Frustrated array of π junctions on the stacked kagome lattice: moment bootstrap

On the infinite stacked kagome lattice (kagome layers directly above one another), each site has a phase θ and an integer charge n = −i∂/∂θ. A site has 4 in-plane bonds and 2 interlayer bonds. With θ_ij = θ_i − θ_j,
H = ½ Σ n_i² + Σ_in-plane cos θ_ij + 2 Σ_interlayer cos θ_ij.
Bound the ground-state energy per site, e.

Bounds and proved ranges are rounded outwards (lower ends down, upper ends up). Gaps come from the rounded bounds.

A first lower bound is an uncertainty relation. Let C + iS = −Σ_in-plane exp i(θ − θ_j) − 2 Σ_interlayer exp i(θ − θ_j) around a site, so that C² + S² ≤ 64. For A = n − i(1/4)S, A†A ≥ 0 reads n² ≥ ¼C − (1/16)S². A site's energy is at least ½n² − ½C ≥ (1/32)C² − (3/8)C − 2, so e ≥ −25/8.

Trial states give the upper bounds −1.833 from a mean-field product with |⟨exp iθ⟩| = 0.89; −1.859 from a product of clusters of 4 sites.

The bootstrap works with the moments of a large periodic lattice's ground state, which stays a ground state when averaged over the space group, complex conjugation, the global phase and (θ, n) → (−θ, −n). Let 1 be a neighbour of site 0 across an in-plane bond and 2 be a neighbour across an interlayer bond, with a prime for another such neighbour, and average over the choices. Products are Weyl-ordered. Then
e = ½⟨n²⟩ + 2⟨cos(θ₀ − θ₁)⟩ + 2⟨cos(θ₀ − θ₂)⟩.
Minimizing this under constraints that the ground state obeys gives a lower bound. For any operators O, the matrix ⟨O†O′⟩ is positive (positivity), and ⟨[H, O]⟩ = 0 (stationarity). As no O can lower the energy, the matrix G(O, O′) = ½⟨O†[H, O′] + O′†[H, O]⟩ is positive too (stability). For example,
⟨[H, n₀ exp i(θ₀ − θ₁)]⟩ = 1/2 + (3/2)⟨cos(θ₁ − θ₁′)⟩ + 2⟨cos(θ₁ − θ₂)⟩ − ⟨n₀n₁ cos(θ₀ − θ₁)⟩ + ⟨n₀² cos(θ₀ − θ₁)⟩ − ½⟨cos(2θ₀ − 2θ₁)⟩ − (3/2)⟨cos(2θ₀ − θ₁ − θ₁′)⟩ − 2⟨cos(2θ₀ − θ₁ − θ₂)⟩ = 0
⟨[H, n₀ exp i(θ₀ − θ₂)]⟩ = 1 + 2⟨cos(θ₁ − θ₂)⟩ + ⟨cos(θ₂ − θ₂′)⟩ − ⟨n₀n₂ cos(θ₀ − θ₂)⟩ + ⟨n₀² cos(θ₀ − θ₂)⟩ − ⟨cos(2θ₀ − 2θ₂)⟩ − 2⟨cos(2θ₀ − θ₁ − θ₂)⟩ − ⟨cos(2θ₀ − θ₂ − θ₂′)⟩ = 0
G(n, n) = −2⟨cos(θ₀ − θ₁)⟩ − 2⟨cos(θ₀ − θ₂)⟩
G(exp(iθ), exp(iθ)) = 1/2
G(n exp(iθ), n exp(iθ)) = 1/8 + (3/2)⟨n²⟩ − 2⟨cos(θ₀ − θ₁)⟩ − 2⟨cos(θ₀ − θ₂)⟩
G(exp(iθ), n exp(iθ)) = 1/4 + ⟨n²⟩

The first rung is positivity for the operators 1, n₀, and n_j and exp ±iθ_0j for the 6 neighbours j of site 0. Later rungs add stationarity and stability, which grow with the moments in use, and these groups of operators (not counting any that the first rung has):
phases (25 operators): exp iθ within two steps
two-step (66 operators): exp iθ_ik for two-step paths ijk that contain site 0
doubles (12 operators): exp 2iθ_ij on bonds at site 0
kicks (38 operators): exp iθ_i times 1, n_i, n_j or exp iθ_ij on the same bonds
currents (24 operators): n_i exp ±iθ_ij there
Each dual certificate is checked in interval arithmetic. Its residual is controlled by a priori bounds from ⟨n²⟩ ≤ 8.1, which holds because e is at most the energy of n = 0.

Each row keeps the earlier constraints. Where there was a choice, the first column shows the gap that each candidate would leave, and the best was taken. Gaps to −1.859 are relative to the best trial state's gain over the state n = 0, which is 1.859.
gap if added | added | moments | largest matrix | e ≥ | gap | seconds (other candidates excluded)
– | first rung | 20 | 20 | −2.122 | 14% | 0.01
phases 14%, two-step 9.1%, doubles 11%, kicks 7.8%, currents 8.0%, stationarity 14%, stability 14% | kicks | 66 | 38 | −2.004 | 7.8% | 0.04
phases 6.6%, two-step 6.5%, doubles 7.8%, currents 7.8%, stationarity 7.8%, stability 7.5% | two-step | 218 | 86 | −1.979 | 6.5% | 0.2
phases 6.1%, doubles 6.3%, currents 5.0%, stationarity 6.4%, stability 6.2% | currents | 238 | 110 | −1.952 | 5.0% | 0.2
phases 5.0%, doubles 4.6%, stationarity 4.8%, stability 4.8% | doubles | 293 | 122 | −1.945 | 4.6% | 0.4
phases 4.6%, stationarity 4.6%, stability 4.5% | stability | 752 | 122 | −1.943 | 4.5% | 3
phases 4.5%, stationarity 4.4% | stationarity | 752 | 122 | −1.940 | 4.4% | 3
– | phases | 927 | 122 | −1.940 | 4.4% | 4
The last rung has 91 stationarity equations. Its gap is 5.8% without two-step, 5.5% without currents, 4.6% without stability, 4.6% without doubles, 4.5% without stationarity and still 4.4% without kicks or without phases.

Some optimal moments of the first and last rungs follow. They are uncertified, and quantities at an optimum use their unrounded values. Extremizing a moment on the last rung, with the energy held below the best trial state's, proves a range for it. A dash marks a first-rung moment that isn't in e.
moment | first rung | last rung | proved range
⟨n²⟩ | 0.76 | 0.99 | 0.89 to 1.13
⟨cos(θ₀ − θ₁)⟩ | −0.435 | −0.400 | −0.408 to −0.351
⟨cos(θ₀ − θ₂)⟩ | −0.815 | −0.818 | −0.822 to −0.761
⟨n₀n₁⟩ | – | −0.07 | −0.23 to 0.15
⟨cos(2θ₀ − 2θ₁)⟩ | – | −0.21 | −0.28 to 0.12
At the last optimum, G(exp(iθ), n exp(iθ))² ≤ G(exp(iθ), exp(iθ)) G(n exp(iθ), n exp(iθ)) reads 1.24² ≤ 0.500 × 4.05. In all, −1.940 ≤ e ≤ −1.859. Fitted to the last rung's moments, the operator A ≈ n₀ + 0.44i Σ_in-plane sin θ_0j + 0.86i Σ_interlayer sin θ_0j + 0.063i Σ_in-plane sin 2θ_0j + 0.14i Σ_interlayer sin 2θ_0j has ⟨A†A⟩ = 0.011 before rounding, against 0.99 for its first term alone, so its square is a nearly tight constraint.

With kicks, two-step, currents, doubles and stability added, at other Josephson couplings:
factor | e ≥ | trial state's e | ⟨n²⟩
1/4 | −0.273 | −0.218 | 0.17 to 0.58
1/2 | −0.781 | −0.717 | 0.42 to 0.81
2 | −4.47 | −4.35 | 1.20 to 1.63
4 | −9.80 | −9.59 | 1.81 to 2.33